Classical Heisenberg spins on the stacked honeycomb lattice, with J₁, J₂, J₃ and J₃′

The infinite stacked honeycomb lattice consists of the integer points (x, y, z) with x − y not divisible by 3, with metric R² = x² + xy + y² + 2z². Each site has a classical unit vector S in three dimensions, and H = Σ J Sᵢ·Sⱼ, counting each pair once, with couplings labelled by symmetry class.

class | R² | example | pairs per site
1 | 1 | (1,0,0) to (0,1,0) | 3/2
2 | 2 | (1,0,0) to (1,0,1) | 1
3 | 3 | (0,1,0) to (1,0,1), Δz = ±1 | 3
3′ | 3 | (2,0,0) to (0,1,0), Δz = 0 | 3

Bound the ground-state energy per site, E₀, for (J₁, J₂, J₃, J₃′) = (6, 1, 4, 4), (8, −2, 2, 3), (6, 3, −1, 1) and (4, −1, 2, 1).

Decimal bounds are rounded outwards (lower ones down, upper ones up). The field that saturates the spins is rounded up, and gaps come from the printed bounds.

The Luttinger–Tisza method relaxes |S| = 1 on every site to ⟨|S|²⟩ = 1 on average. The energy is then a quadratic form in Fourier modes, so E₀ ≥ min λ(k), where λ is the lowest eigenvalue of Λ = ½ Σ J e^(ik·r), summed over the separations r from one sublattice to another. Here k·r = ux + vy + wz, and the sublattices are those of (0,1,0) and (1,0,0). The nonzero upper entries are
Λ₁₁ = Λ₂₂ = J₂ cos w + J₃′(cos(2u−v) + cos(u+v) + cos(u−2v))
Λ₁₂ = (1/2)J₁(e^(i(u−v)) + e^(iv) + e^(−iu)) + (1/2)J₃(e^(i(u−v+w)) + e^(i(u−v−w)) + e^(i(v+w)) + e^(i(v−w)) + e^(i(−u+w)) + e^(i(−u−w)))

Symmetric points of the zone, with some exact eigenvalues, are:
k₁ = (0°, 0°, 0°): (2J₂ + 6J₃′ − 3J₁ − 6J₃)/2, (3J₁ + 2J₂ + 6J₃ + 6J₃′)/2
k₂ = (120°, 0°, 0°): (2J₂ − 3J₃′)/2 (×2)
k₃ = (−60°, 60°, 0°): (2J₂ − J₁ − 2J₃ − 2J₃′)/2, (J₁ + 2J₂ + 2J₃ − 2J₃′)/2
k₄ = (0°, 0°, 180°): (3J₁ − 2J₂ − 6J₃ + 6J₃′)/2, (6J₃ + 6J₃′ − 3J₁ − 2J₂)/2
k₅ = (120°, 0°, 180°): (−2J₂ − 3J₃′)/2 (×2)
k₆ = (120°, 60°, 180°): (J₁ − 2J₂ − 2J₃ − 2J₃′)/2, (2J₃ − J₁ − 2J₂ − 2J₃′)/2

For (6, 1, 4, 4), in terms of each class's mean C = ⟨Sᵢ·Sⱼ⟩, the energy per site is E = 9C₁ + C₂ + 12C₃ + 12C₃′ ≥ −34. A squared sum of the spins a, b, c, … of a cluster is never negative, and averaging it over the cluster's symmetry images constrains these means. Brackets give the classes of its pairs. Elaborate squares can do better than simple ones, but are listed only where they match the best bound from λ.
On the 5-site cluster a (1,−1,0), b (1,0,0), c (2,0,0), d (0,1,0), e (1,0,1) [ab, bc, bd in class 1; be in 2; ae, ce, de in 3; ac, ad, cd in 3′], L₁ = ⟨|a + b + c + d + e|²⟩ = 5 + 6C₁ + 2C₂ + 6C₃ + 6C₃′ ≥ 0.
On the regular tetrahedron a (1,−1,0), b (2,0,0), c (0,1,0), d (1,0,1) [ad, bd, cd in 3; ab, ac, bc in 3′], ⟨|a + b + c + d|²⟩ = 4 + 6C₃ + 6C₃′, so L₂ = 2 + 3C₃ + 3C₃′ ≥ 0. So E + 23/2 = (3/2)L₁ + L₂ + 2(1 − C₂) ≥ 0.
In floating point, λ = −8, −5, −10, 8, −7, −6 at the symmetric points. The least found is −89/8, at k = (39.8°, −39.5°, 0°). A grid of N steps along each reciprocal period misses at most B(2π/N)²/8, where B sums bounds on Λ's second derivatives in those phases. With B = 115/3, the grids N = 8, 64, 2048 (refined only where needed, in interval arithmetic) have the least λ = −11.1244, −11.1250, −89/8, and so prove E₀ ≥ −14.1, −11.172, −11.1251, in 9 s.
Coplanar spins at azimuth k·r + φ on the site at r (one φ for each sublattice), with k = (0°, −68°, 0°), φ = (0°, 180°), all at polar angle 90° (as whenever none is given), have C = (−0.58307, 1, −0.58307, 0.00996) and E ≤ −11.1249. So −11.1251 ≤ E₀ ≤ −11.1249. Relative to the size of the upper bound, the gaps were 206% (bonds), 3.4% (squares) and 0.0018% (Luttinger–Tisza, all from the grid and rounding). The lower bound used only ⟨|S|²⟩ = 1, so it holds for every mode. The uniform mode has eigenvalue 34, so at magnetization M, E ≥ −11.1251 + 45.1251M², and a field h ≥ 90.26, which adds −hM, saturates the spins.

For (8, −2, 2, 3), E = 12C₁ − 2C₂ + 6C₃ + 9C₃′ ≥ −29.
On the centred triangle a (1,−1,0), b (1,0,0), c (2,0,0), d (0,1,0) [ab, bc, bd in 1; ac, ad, cd in 3′], L₃ = ⟨|a + 2b + c + d|²⟩ = 7 + 12C₁ + 6C₃′ ≥ 0.
On the sites of L₂, L₄ = ⟨|a + b + c + 2d|²⟩ = 7 + 12C₃ + 6C₃′ ≥ 0. So E + 25/2 = L₃ + (1/2)L₄ + 2(1 − C₂) ≥ 0.
Here λ = −11, −13/2, −11, 5, −5/2, −3 at the symmetric points. The least found is −25/2, at k = (60°, 0°, 0°).
Coplanar spins with k = (0°, 60°, 0°), φ = (0°, 180°) have C = (−2/3, 1, −2/3, 1/6) and E = −25/2. So E₀ = −25/2. The gaps were 132% (bonds) and 0 (squares).

For (6, 3, −1, 1), E = 9C₁ + 3C₂ − 3C₃ + 3C₃′ ≥ −18.
On (2,0,0), (0,1,0), (1,0,1) [ac, bc in 3; ab in 3′], ⟨|2c − a − b|²⟩ = 6 − 8C₃ + 2C₃′, so L₅ = 3 − 4C₃ + C₃′ ≥ 0.
On (1,0,0), (2,0,0), (0,1,0) [ab, ac in 1; bc in 3′], ⟨|2a + b + c|²⟩ = 6 + 8C₁ + 2C₃′, so L₆ = 3 + 4C₁ + C₃′ ≥ 0. So E + 12 = (3/4)L₅ + (9/4)L₆ + 3(1 + C₂) ≥ 0.
Here λ = 0, 3/2, 0, −12, −9/2, −8 at the symmetric points. The least found is −12, at k₄.
Collinear spins with k = (0°, 0°, 180°), φ = (0°, 180°) have C = (−1, −1, 1, 1) and E = −12. So E₀ = −12. The gaps were 50% (bonds) and 0 (squares).

For (4, −1, 2, 1), E = 6C₁ − C₂ + 6C₃ + 3C₃′ ≥ −16.
On the sites of L₅, ⟨|a + b + 2c|²⟩ = 6 + 8C₃ + 2C₃′, so L₇ = 3 + 4C₃ + C₃′ ≥ 0. So E + 10 = (3/2)L₆ + (3/2)L₇ + (1 − C₂) ≥ 0.
Here λ = −10, −5/2, −6, 4, −1/2, 0 at the symmetric points. The least found is −10, at k₁.
Collinear spins with k = (0°, 0°, 0°), φ = (0°, 180°) have C = (−1, 1, −1, 1) and E = −10. So E₀ = −10. The gaps were 60% (bonds) and 0 (squares).